When does the finite-range well ln²(r) first bind in the s wave? Pointwise and averaged bounds

Take H = −∇² − g v(r) (ħ = 1, mass ½) in the continuum in three dimensions, with v(r) = ln²(r) for r < 1 and v = 0 beyond. Bound states with ℓ = 0 appear at g = g₁, g₂, …. Write the radial function at zero energy as f, and bound g₁ by iterating from f₀ = 1. Compare the start 1 − r²/3, and the case of ℓ = 1.

Bounds are rounded outwards (lower ones down, upper ones up), and Temple's parameter ρ is rounded down. Errors and gaps come from the printed numbers.

Let h = Gf be the bounded solution of −h″ − 2h′/r = v f on r ≤ 1 with h′(1) = −h(1), which joins on to the radial function 1/r outside. G has a positive kernel and eigenvalues 1/gⱼ, so g₁ lies between the extremes of f/Gf for any positive f (Collatz–Wielandt). Put fₙ₊₁ = Gfₙ.

v f₀ = ln²(r)
f₁ = 1/4 − 19r²/108 + 5r² ln(r)/18 − r² ln²(r)/6
f₀/f₁ has its minimum 1/(1/4) = 4 at r = 0, and has its maximum 1/(2/27) = 27/2 = 13.5 at r = 1.
v f₁ = ln²(r)/4 − 19r² ln²(r)/108 + 5r² ln³(r)/18 − r² ln⁴(r)/6
f₂ = 161/3456 − 19r²/432 + 5r² ln(r)/72 − r² ln²(r)/24 + 98851r⁴/10800000 − 597r⁴ ln(r)/20000 + 2311r⁴ ln²(r)/54000 − 13r⁴ ln³(r)/450 + r⁴ ln⁴(r)/120
f₁/f₂ has its minimum (1/4)/(161/3456) = 864/161 ≈ 5.3665 at r = 0, and has its maximum (2/27)/(992/84375) = 3125/496 ≈ 6.3004 at r = 1. Then f₃ and f₄ are found in the same way, but not written out.

G is symmetric, so aᵢ₊ⱼ = ∫₀¹ r² v fᵢ fⱼ dr depends only on i + j, and each aₖ/aₖ₊₁ is a Rayleigh quotient above g₁.
a₀ = 2/27 ≈ 0.07407407
a₁ = 1/54 − 19/6750 − 1/375 − 4/3125 = 992/84375 ≈ 0.01175704, a₀/a₁ = 3125/496 ≈ 6.300403
a₂ ≈ 0.0019862457, a₁/a₂ ≈ 5.919226
a₃ ≈ 0.00033888042, a₂/a₃ ≈ 5.861199
a₄ ≈ 0.000057921727, a₃/a₄ ≈ 5.850662

Temple's inequality needs a number ρ ≤ g₂. Here Tr G = ∫₀¹ r v dr = 1/4 = 0.25, so g₁ ≤ a₁/a₂ ≤ 5.92 gives g₂ ≥ 1/(1/4 − 1/5.92) ≥ 12.3. With ρ = 12.3, g₁ ≥ (ρaₖ₊₁ − aₖ)/(ρaₖ₊₂ − aₖ₊₁) if the numerator is positive, and k = 0 gives about 0.0705375/0.0126738. The row for fₙ gives the extremes of fₙ₋₁/fₙ, and then Temple's lower and Rayleigh's upper bound from the unrounded moments up to a₂ₙ, each pair with its relative gap.

iterate | least ratio | greatest | gap/g₁ | Temple | Rayleigh | gap/g₁
f₁ | 4.00 | 13.50 | 162% | 5.56 | 5.920 | 6.2%
f₂ | 5.36 | 6.31 | 16% | 5.8411 | 5.8507 | 0.16%
f₃ | 5.73 | 5.920 | 3.2% | 5.84788 | 5.848247 | 0.0063%
f₄ | 5.824 | 5.862 | 0.65% | 5.848140 | 5.8481540 | 0.00024%

A validated node count gives 5.84815018 < g₁ < 5.84815019, and g₂ ≈ 29.57. Measured from the middle of that interval, the last step divided the least ratio's error by 4.9 and Rayleigh's by 25. Knowing g₂ ≥ 29.5 would raise Temple's bound at f₂ to 5.848054, and cut its error from 0.12% to 0.0016%.

Starting instead from f₀ = 1 − r²/3:
v f₀ = ln²(r) − r² ln²(r)/3
f₁ = 23/96 − 19r²/108 + 5r² ln(r)/18 − r² ln²(r)/6 + 61r⁴/12000 − 3r⁴ ln(r)/200 + r⁴ ln²(r)/60
f₀/f₁ has its minimum 1/(23/96) = 96/23 ≈ 4.1739 at r = 0, and has its maximum (2/3)/(232/3375) = 1125/116 ≈ 9.6983 at r = 1. Then f₂ is found in the same way, but not written out.
a₀ = 2/27 − 4/375 + 2/3087 = 74152/1157625 ≈ 0.06405529
a₁ ≈ 0.0104397524, a₀/a₁ ≈ 6.135709
a₂ ≈ 0.00177028588, a₁/a₂ ≈ 5.897213
So a₁/a₂ gives g₁ ≤ 5.898, an error of 0.85% instead of 1.2%, and f₁/f₂ lies between 5.42 and 6.21, a gap of 14% instead of 16%.

For ℓ = 1, the radial function is r f, −h″ − 4h′/r = v f with h′(1) = −3h(1), and aᵢ₊ⱼ = ∫₀¹ r⁴ v fᵢ fⱼ dr. From f₀ = 1:
v f₀ = ln²(r)
f₁ = 1/12 − 39r²/500 + 7r² ln(r)/50 − r² ln²(r)/10
f₀/f₁ has its minimum 1/(1/12) = 12 at r = 0, and has its maximum 1/(2/375) = 375/2 = 187.5 at r = 1.
v f₁ = ln²(r)/12 − 39r² ln²(r)/500 + 7r² ln³(r)/50 − r² ln⁴(r)/10
f₂ = 613/144000 − 13r²/2000 + 7r² ln(r)/600 − r² ln²(r)/120 + 637773r⁴/268912000 − 82011r⁴ ln(r)/9604000 + 9441r⁴ ln²(r)/686000 − 13r⁴ ln³(r)/1225 + r⁴ ln⁴(r)/280
f₁/f₂ has its minimum (1/12)/(613/144000) = 12000/613 ≈ 19.576 at r = 0, and has its maximum (2/375)/(2432/18907875) = 50421/1216 ≈ 41.465 at r = 1.
a₀ = 2/125 = 0.016
a₁ = 1/750 − 39/85750 − 3/8575 − 12/84035 = 2432/6302625 ≈ 0.0003858710, a₀/a₁ = 50421/1216 ≈ 41.46464
a₂ ≈ 0.000011999176, a₁/a₂ ≈ 32.15812
a₃ ≈ 4.0276947×10⁻⁷, a₂/a₃ ≈ 29.79167
a₄ ≈ 1.3894284×10⁻⁸, a₃/a₄ ≈ 28.98814
Tr G³ = 96547/2042050500 ≈ 0.000047279 and g₁ ≤ a₁/a₂ ≤ 32.16 allow ρ = 38.7. Temple's quotient at f₂ is about (3.58800×10⁻⁶)/(1.34939×10⁻⁷), so the moments give 26.5 ≤ g₁ ≤ 28.99, while f₁/f₂ lies between 19.5 and 41.5. These gaps are 8.7% and 77% of the node count's g₁ ≈ 28.47.